The one-dimensional soft-Coulomb model of [Li–H–Li]³⁺

Four electrons on a continuous line repel by w(r) = 1/√(r² + 0.25), in atomic units. Fixed nuclei of charges 3, 1 and 3 at x = −2.25, −0.75 and 2.25 attract each with v(x) = −3/√((x + 2.25)² + 0.25) − 1/√((x + 0.75)² + 0.25) − 3/√((x − 2.25)² + 0.25). E is the lowest singlet, and E′ the lowest triplet. Nuclear repulsion is not included.

Bounds, including those on v, orbital energies and Onsager's cost, are rounded outwards (lower ones down, upper ones up). Gaps and the percentage recovered come from the printed numbers.

Cutting the line at ±8 with Neumann conditions can only lower E, and v ≥ −0.950 outside. With one, two, three or four electrons out there, their repulsion dropped and the rest bounded as below, the energy is at least −14.818 − 0.950 = −15.768, −10.737 − 2 × 0.950 = −12.637, −5.681 − 3 × 0.950 = −8.531 or −4 × 0.950 = −3.800. So a lower bound for |x| < 8 holds on the whole line, up to −15.768.

At the nuclei, v(−2.25) = −6 − 1/√2.5 − 3/√20.5 = −7.295, v(−0.75) = −3/√2.5 − 2 − 3/√9.25 = −4.884 and v(2.25) = −3/√20.5 − 1/√9.25 − 6 = −6.991. Inside the cuts, orbitals 1 to 6 have energies of at least −5.681, −5.294, −4.003, −3.219, −2.721, −2.117. Dropping w gives E ≥ −2 × 5.681 − 2 × 5.294 = −21.950.

Onsager: w is positive definite, so the four electrons with countercharges 1.4, 0.5 and 1.5 at −2.25, −0.75 and 2.25 have energy ≥ 0, self-terms included. In place of their repulsion, v becomes −1.6/√((x + 2.25)² + 0.25) − 0.5/√((x + 0.75)² + 0.25) − 1.5/√((x − 2.25)² + 0.25), at a cost of ½(4 + 1.4² + 0.5² + 1.5²)w(0) + 0.7w(1.5) + 0.75w(3) + 2.1w(4.5) ≤ 9.614. The new levels inside the cuts give E ≥ −2 × 2.792 − 2 × 2.453 − 9.614 = −20.104, recovering 49% of w's effect (about 3.74).

A preliminary trial state gives E ≤ −18.19. Bazley's inequality w ≥ P[P(w + c)⁻¹P]⁻¹P − c holds for any projection P and shift c > 0. If P keeps the orbital products with energy under the cutoff −18.19 + 6c, all others stay at or above −18.19, and a finite matrix gives the bound. Projected singly, the pairs in the orbitals (1,1,2,2), even or odd under exchange, would trade means for harmonic means:
pair | number | ⟨w⟩ | 1/⟨1/(w + 0.2)⟩ − 0.2
(1,1) even | 1 | 1.418 | 1.272
(1,2) odd | 3 | 0.238 − 0.0002 ≈ 0.238 | 0.234
(1,2) even | 1 | 0.238 + 0.0002 ≈ 0.238 | 0.234
(2,2) even | 1 | 1.454 | 1.318
First order is about −21.950 + 1.418 + 3 × 0.238 + 0.238 + 1.454 ≈ −18.126. The cutoff −16.99 keeps 37 singlets and gives −18.299. The best trial state's main configurations in the first eight orbitals have these uncertified weights.
orbitals | energy | in that matrix's lowest state | in the best trial state
(1,1,2,2) | −2 × 5.681 − 2 × 5.294 = −21.950 | 0.9844 | 0.9740
(1,2,2,5) | −5.681 − 2 × 5.294 − 2.721 = −18.990 | 0.0032 | 0.0043
(1,1,2,6) | −2 × 5.681 − 5.294 − 2.117 = −18.773 | 0.0030 | 0.0042
(2,2,3,3) | −2 × 5.294 − 2 × 4.003 = −18.594 | 0.0019 | 0.0028
(1,2,2,3) | −5.681 − 2 × 5.294 − 4.003 = −20.272 | 0.0009 | 0.0019
(1,2,2,6) | −5.681 − 2 × 5.294 − 2.117 = −18.386 | 0.0012 | 0.0019
(1,1,2,5) | −2 × 5.681 − 5.294 − 2.721 = −19.377 | 0.0015 | 0.0017
all others | – | 0.0039 | 0.0092

Rayleigh–Ritz with walls at ±8 gives upper bounds, and gaps are relative to w's effect, 3.74.
c | cutoff | Neumann states | lower | upper | gap | time
0.2 | −16.99 | 37 | −18.30 | −18.18 | 3.2% | 60 ms
0.5 | −15.19 | 115 | −18.253 | −18.198 | 1.5% | 0.10 s
1 | −12.19 | 502 | −18.225 | −18.203 | 0.59% | 0.29 s
1.5 | −9.19 | 1525 | −18.2150 | −18.2055 | 0.25% | 1.9 s
With fewer states, Neumann cuts at ±3 give −19.293 inside but only −19.976 outside, and walls there give −16.833. Neumann cuts at ±4 give −18.258 inside and −17.263 outside, and walls there give −18.170. Altogether −18.2150 ≤ E ≤ −18.2055.

The same method encloses the other state.
state | bound without w (inside the cuts) | main orbitals and weight | lower | upper | minus E
lowest triplet | −20.659 | (1,1,2,3), 81% | −17.022 | −17.007 | [1.1835, 1.2080]

Moving the three nuclei gives:
spacings | nuclear repulsion | that plus E | E′ − E
0.5, 2 | 3w(0.5) + 3w(2) + 9w(2.5) = 9.2279 | [−12.164, −12.143] | [1.397, 1.438]
1, 2.5 | 3w(1) + 3w(2.5) + 9w(3.5) = 6.4056 | [−13.111, −13.090] | [1.233, 1.283]
1.5, 3 | 3w(1.5) + 3w(3) + 9w(4.5) = 4.87153 | [−13.3435, −13.3339] | [1.1835, 1.2080]
2, 3.5 | 3w(2) + 3w(3.5) + 9w(5.5) = 3.9334 | [−13.462, −13.439] | [1.094, 1.143]
3, 4.5 | 3w(3) + 3w(4.5) + 9w(7.5) = 2.8463 | [−13.653, −13.611] | [1.166, 1.252]
The total falls at each step outwards.